Proving Temple's hypothesis for ¹Σg⁺, ³Σu⁺ and ³Σg⁺ in BeH₂⁴⁺ (line, R = 2 bohr)

Two electrons move in the continuum around fixed nuclei: H(1), Be and H(2) lie on a line in that order, with spacing R, where R = 2. In atomic units Ĥ = h₁ + h₂ + 1/r₁₂, with h = −∇²/2 − 1/r_H(1) − 4/r_Be − 1/r_H(2). Energies omit the nuclear repulsion, 2·4/2 + 1/4 = 4.25. The point group is D∞h, of whose rotations about the z axis only multiples of 45° are used to sort the states. In each of the sectors ¹Σg⁺ (totally symmetric), ³Σu⁺ (transforming like z) and ³Σg⁺, the levels are E₀ ≤ E₁ ≤ …, with each multiplet counted once. How much repulsion must a bound on E₁ keep for Temple's inequality to bound E₀?

Bounds are rounded outwards (lower ones and ρ down, upper ones up). Gaps and widths come from the printed numbers, and the gaps are rounded up.

For a normalized ψ of K symmetrized correlated Gaussians, λ = ⟨Ĥ⟩ is an upper bound and r = (Ĥ − λ)ψ is the residual. If λ < ρ ≤ E₁, then (Ĥ − E₀)(Ĥ − ρ) ≥ 0, which gives Temple's E₀ ≥ λ − ‖r‖²/(ρ − λ). Even with half its kinetic energy, h is certified to stay above −18.5. So with T the electrons' kinetic energy and any s > 0, Ĥ + c ≥ (T + s)/2 for c = 37 + s/2. Dividing the product by Ĥ + c discounts the residual's short wavelengths, and gives the weighted bound E₀ ≥ λ − μ(ρ + c)/(ρ − λ) for a certified μ ≥ 2⟨r|(T + s)⁻¹|r⟩. Both norms are rounded up far enough to cover the rounding of λ.

The states of h below −0.88 are counted by the eigenvalues above 1 of its Birman–Schwinger kernel. Expanding that in 1950 Sturmians, with a bound on the rest, shows that eigenvalue number 31 is at most 0.956, so there are only 30: 6×σg + 4×σu + 4×πu + 2×πg + 2×δg + δu + φu. Gaussian orbitals |i⟩ approximate those, and 3×σu + 2×πu + 4×σg + πg + δg more, marked °, allow for correlation. Bounds on their residuals prove h ≥ Σ eᵢ|i⟩⟨i| − 0.88(1 − P), where P projects on all 45. These are the main ones used below, with their radius about the centre of charge, their mean inverse distance from each kind of centre (which shows where they sit) and their e:

orbital | √⟨r²⟩ | ⟨1/r_H(1)⟩ | ⟨1/r_Be⟩ | e
1σg | 0.433 | 0.50 | 4.00 | −9.003
1σu | 1.45 | 0.64 | 0.93 | −3.200
2σg | 1.63 | 0.60 | 0.96 | −3.059
3σg | 2.1 | 0.69 | 0.64 | −2.119
2σu | 2.4 | 0.68 | 0.68 | −1.931
4σg | 3.0 | 0.36 | 0.52 | −1.557
3σu | 3.2 | 0.45 | 0.37 | −1.288
5σg | 4.0 | 0.34 | 0.34 | −1.100
4σu | 4.3 | 0.32 | 0.36 | −1.043
6σg | 5.0 | 0.26 | 0.33 | −0.945
5σu° | 2.7 | 1.34 | 0.47 | −0.502
6σu° | 3.0 | 0.43 | 0.70 | −0.431
7σg° | 3.0 | 0.55 | 0.82 | −0.315
8σg° | 1.8 | 1.22 | 0.82 | −0.248
9σg° | 2.5 | 0.68 | 0.88 | −0.216
7σu° | 0.99 | 0.57 | 2.65 | 3.345
10σg° | 0.78 | 0.50 | 6.47 | 6.017

Without repulsion a configuration has its bare energy, the sum of its e. A state with an electron outside P is only known to lie above −9.003 − 0.88 = −9.883, a ceiling on every bound from these orbitals. Bazley's projection restores part of the repulsion: by Cauchy–Schwarz, 1/r₁₂ is at least the operator that is (Q r₁₂ Q)⁻¹ on a set Q of configurations and 0 elsewhere, so that replacement lowers every level. A bound is set either by an eigenvalue of the matrix inside Q or by something left outside. Q starts from the lowest two configurations. Each later step adds the lowest one outside if that holds the bound down, and otherwise the one that gains most at that step. The first few give a certificate: with their bare energies D on a diagonal and a rounded matrix M ≥ Q r₁₂ Q, completing squares in D + M⁻¹ − x leaves as many negative ones as there are eigenvalues below x. That is done with the exact M⁻¹ and shown rounded, without terms under 0.0005, and rounding M and x can leave it a little below the table's row for the same configurations. The conclusions use each table's last row, and not these short certificates. Each table also shows how far below λ the two bounds on E₀ fall with that ρ, rounded up.

¹Σg⁺ has 10·11/2 (σg⊗σg) + 7·8/2 (σu⊗σu) + 6·7/2 (πu⊗πu) + 3·4/2 (πg⊗πg) + 3·4/2 (δg⊗δg) + 1·2/2 (δu⊗δu) + 1·2/2 (φu⊗φu) = 118 configurations. With K = 128 (12 s), λ = −15.65608084, ‖r‖² = 1.08, s = 10, c = 42 and μ = 5.25×10⁻⁷.

added to Q | its bare energy | ρ set by | ρ | ρ − λ | Temple gap | weighted gap
nothing |  | 1σg 2σg | −12.062 | 3.59408084 | 0.301 | 0.00000438
(1σg)² | −9.003 − 9.003 = −18.006 | 1σg 2σg | −12.062 | 3.59408084 | 0.301 | 0.00000438
1σg 2σg | −9.003 − 3.059 = −12.062 | Q's matrix | −11.397 | 4.25908084 | 0.254 | 0.00000378
1σg 4σg | −9.003 − 1.557 = −10.560 | Q's matrix | −11.375 | 4.28108084 | 0.253 | 0.00000376
1σg 10σg° | −9.003 + 6.017 = −2.986 | Q's matrix | −11.363 | 4.29308084 | 0.252 | 0.00000375
1σg 7σg° | −9.003 − 0.315 = −9.318 | Q's matrix | −11.350 | 4.30608084 | 0.251 | 0.00000374
1σg 6σg | −9.003 − 0.945 = −9.948 | Q's matrix | −11.334 | 4.32208084 | 0.250 | 0.00000373
all 118 |  | Q's matrix | −11.284 | 4.37208084 | 0.248 | 0.00000369

Dropping the repulsion already gives ρ > λ. For the first three, with x = −11.376:

rows of M | rows of M⁻¹, to four decimals | diagonal of D + M⁻¹ − x
0.548  −0.154  −0.066 | 1.8915  0.2059  0.0736 | −4.7385
−0.154  1.563  −0.414 | 0.2059  0.6878  0.1045 | 0.0018
−0.066  −0.414  2.855 | 0.0736  0.1045  0.3671 | 1.1831

The quadratic form is about −4.738(v₁ − 0.043v₂ − 0.016v₃)² + 1.184(v₃ + 0.091v₂)² + 0.0009v₂². Outside Q nothing is below 1σg 3σg at −11.122, so E₁ ≥ −11.376, against the table's −11.375.

³Σu⁺ has 10·7 (σg⊗σu) + 6·3 (πu⊗πg) + 3·1 (δg⊗δu) = 91 configurations. With K = 128 (12 s), λ = −11.417637, ‖r‖² = 1.13, s = 10, c = 42 and μ = 6.35×10⁻⁶.

added to Q | its bare energy | ρ set by | ρ | ρ − λ | Temple gap | weighted gap
nothing |  | 1σg 2σu | −10.934 | 0.483637 | 2.34 | 0.000408
1σg 1σu | −9.003 − 3.200 = −12.203 | 1σg 2σu | −10.934 | 0.483637 | 2.34 | 0.000408
1σg 2σu | −9.003 − 1.931 = −10.934 | Q's matrix | −10.421 | 0.996637 | 1.14 | 0.000202
1σg 4σu | −9.003 − 1.043 = −10.046 | Q's matrix | −10.404 | 1.013637 | 1.12 | 0.000198
1σg 6σu° | −9.003 − 0.431 = −9.434 | Q's matrix | −10.381 | 1.036637 | 1.10 | 0.000194
1σg 7σu° | −9.003 + 3.345 = −5.658 | Q's matrix | −10.370 | 1.047637 | 1.08 | 0.000192
1σg 5σu° | −9.003 − 0.502 = −9.505 | Q's matrix | −10.368 | 1.049637 | 1.08 | 0.000192
all 91 |  | Q's matrix | −10.347 | 1.070637 | 1.06 | 0.000188

Dropping the repulsion already gives ρ > λ. For the first three, with x = −10.405:

rows of M | rows of M⁻¹, to four decimals | diagonal of D + M⁻¹ − x
1.421  −0.481  −0.112 | 0.7683  0.1795  0.0477 | −1.0297
−0.481  2.218  −0.600 | 0.1795  0.5116  0.0806 | −0.0174
−0.112  −0.600  4.060 | 0.0477  0.0806  0.2595 | 0.6185

The quadratic form is about −1.030(v₁ − 0.174v₂ − 0.046v₃)² + 0.621(v₃ + 0.143v₂)² + 0.0011v₂². Outside Q nothing is below 1σg 3σu at −10.291, so E₁ ≥ −10.405, against the table's −10.404.

³Σg⁺ has 10·9/2 (σg⊗σg) + 7·6/2 (σu⊗σu) + 6·5/2 (πu⊗πu) + 3·2/2 (πg⊗πg) + 3·2/2 (δg⊗δg) = 87 configurations. With K = 128 (12 s), λ = −11.364354, ‖r‖² = 1.34, s = 10, c = 42 and μ = 4.35×10⁻⁶.

added to Q | its bare energy | ρ set by | ρ | ρ − λ | Temple gap | weighted gap
nothing |  | 1σg 3σg | −11.122 | 0.242354 | 5.53 | 0.000555
1σg 2σg | −9.003 − 3.059 = −12.062 | 1σg 3σg | −11.122 | 0.242354 | 5.53 | 0.000555
1σg 3σg | −9.003 − 2.119 = −11.122 | Q's matrix | −10.614 | 0.750354 | 1.79 | 0.000182
1σg 5σg | −9.003 − 1.100 = −10.103 | Q's matrix | −10.602 | 0.762354 | 1.76 | 0.000180
1σg 7σg° | −9.003 − 0.315 = −9.318 | Q's matrix | −10.594 | 0.770354 | 1.74 | 0.000178
1σg 9σg° | −9.003 − 0.216 = −9.219 | Q's matrix | −10.589 | 0.775354 | 1.73 | 0.000177
1σg 8σg° | −9.003 − 0.248 = −9.251 | Q's matrix | −10.584 | 0.780354 | 1.72 | 0.000176
all 87 |  | Q's matrix | −10.572 | 0.792354 | 1.70 | 0.000173

Dropping the repulsion already gives ρ > λ. For the first three, with x = −10.602:

rows of M | rows of M⁻¹, to four decimals | diagonal of D + M⁻¹ − x
1.583  −0.248  −0.017 | 0.6447  0.0821  0.0140 | −0.8153
−0.248  2.036  −0.516 | 0.0821  0.5191  0.0709 | −0.0009
−0.017  −0.516  3.799 | 0.0140  0.0709  0.2729 | 0.7719

The quadratic form is about −0.815(v₁ − 0.101v₂ − 0.017v₃)² + 0.772(v₃ + 0.094v₂)² + 0.0006v₂². Outside Q nothing is below 1σg 4σg at −10.560, so E₁ ≥ −10.602.

Below, E₀ is enclosed by λ and the smallest gap. Separate Ritz calculations bound E₁ from above. The width of E₀'s enclosure is given relative to the ionization energy (the ion's ground energy, from a separate trial function, less this level's upper bound: −9.000 + 15.656 = 6.656 for ¹Σg⁺, −9.000 + 11.417 = 2.417 for ³Σu⁺, −9.000 + 11.364 = 2.364 for ³Σg⁺).

sector | leading configurations of E₀ → E₁ (uncertified) | E₀ | width | E₁ | E₁ − E₀
¹Σg⁺ | (1σg)² (98%) → 1σg 2σg (91%) | [−15.65608453, −15.65608084] | 0.000055% | [−11.284, −11.261] | [4.372, 4.396]
³Σu⁺ | 1σg 1σu (95%) → 1σg 2σu (88%) | [−11.417825, −11.417637] | 0.0078% | [−10.347, −10.331] | [1.070, 1.087]
³Σg⁺ | 1σg 2σg (96%) → 1σg 3σg (96%) | [−11.364527, −11.364354] | 0.0073% | [−10.572, −10.558] | [0.792, 0.807]

The second Ritz value of ψ's Gaussians, −11.212 in ¹Σg⁺ and −10.549 in ³Σg⁺, is above E₁ and would be a false ρ. The lowest triplet is ³Σu⁺, as the same methods give ³Σg⁺ ≥ −11.364527, ³Πu ≥ −11.063, ³Πg ≥ −10.271 and at least −10.127 in every other sector.